Three proposed lower bounds for masses 3, 1 and ∞ and charges −1, −3/2 and 5

In the 3D continuum (ħ = 1), three particles with masses 3, 1 and ∞ and charges −1, −3/2 and 5 have
H = p₁²/6 + p₂²/2 + 3/(2r₁₂) − 5/r₁₃ − 15/(2r₂₃).
E is the bottom of the spectrum, with particle 3 fixed.
Test these claims.
(a) In exp(−15r₁₃ − 15r₂₃/2), H has a mean of −56.4583 and a variance of 62.59. The continuum starts at −75/2, so by Temple's inequality E ≥ −56.4583 − 62.59/(56.4583 − 75/2).
(b) 1/r₁₂ ≥ 1/(r₁₃ + r₂₃) ≥ (1/r₁₃ + 1/r₂₃)/4 lowers both attractions by 3/8, so E ≥ −3·(37/8)²/2 − (57/8)²/2.
(c) The state exp(−15r₁₃ − 15r₂₃/2) minimizes the rest of H, and any change to it costs energy, so adding its repulsion gives E ≥ −525/8 + (3/2)·55/9.

Final and intermediate bounds are rounded outwards (lower ones down, upper ones up) unless marked otherwise, with their coefficients rounded in the safe direction and a claim's variance up. The gap comes from the printed bounds.

1. A trial state. Any state's mean energy bounds E from above. Put r₁₂ = x + y, r₁₃ = x + z, r₂₃ = y + z, with volume r₁₂r₁₃r₂₃ dx dy dz. For the weight exp(−αx − βy − γz), let Π = αβγ. In units of 1/Π³, the overlap (the integral of 1) is 2(α + β + γ)(αβ + αγ + βγ) − 4Π, and the integral of 1/r₁₂ is 2α²β² + (α + β + γ)Π. By parts, ψ = e^(−F) has ⟨p²⟩ = ⟨∇²F⟩/2. Take ψ = exp(r₁₂/2 − 7r₁₃ − 7r₂₃/2).
ψ² has (α, β, γ) = (13, 6, 21), Π = 1638 and overlap 2·40·477 − 4·1638 = 31608. 1/r₁₂ gives 2·78² + 65520 = 77688, 1/r₁₃ gives 2·273² + 65520 = 214578 and 1/r₂₃ gives 2·126² + 65520 = 97272.
Then p₁² gives −(1/2)·77688 + 7·214578 = 1463202 and p₂² gives −(1/2)·77688 + (7/2)·97272 = 301608. The kinetic energy is (1/6)·1463202 + (1/2)·301608 = 394671 and the net attraction is −(3/2)·77688 + 5·214578 + (15/2)·97272 = 1685898.
Multiplying the exponents by λ gives ⟨H⟩ ≤ 12.487λ² − 53.337λ. At λ ≈ 2.136, E ≤ −53.337²/(4·12.487) ≤ −56.95.

2. A bound that holds. Without 3/(2r₁₂) the ground state is exp(−15r₁₃ − 15r₂₃/2), at −75/2 − 225/8 = −525/8, and the next level is 675/32 higher. The bare ground state has ⟨r₁₂⟩ = 3/30 + 3/15 − (3·15² + 7·15·(15/2) + 3·(15/2)²)/(2·(45/2)³) = 37/162, so by Cauchy–Schwarz 3/(2r₁₂) is at least (3/2)/(37/162) times its projector. That lifts this one state and leaves the next level where it is.
E ≥ −525/8 + min((3/2)/(37/162), 675/32) = −17481/296 ≥ −59.06.

3. The claims.
(a) comes to −59.75 (rounded up). That's true, as E ≥ −59.06, but the argument fails. Temple needs a lower bound on the second level, and the tail −6/r puts infinitely many levels below −75/2. Dropping the repulsion proves only that the second level is at least −1425/32.
(b) comes to about −57.47, which the bounds here don't decide. The argument fails. The second inequality is reversed: at the radii 1/15 and 2/5 its sides are 2.14 and 4.38.
(c) comes to −56.46 (rounded down), and is false: the trial state lies at least 0.49 below it. A small change costs only at second order, and lowers the repulsion at first order. First-order perturbation theory is an upper bound.

Result: −59.06 ≤ E ≤ −56.95. The gap is 3.7% of the trial state's total binding, 56.95.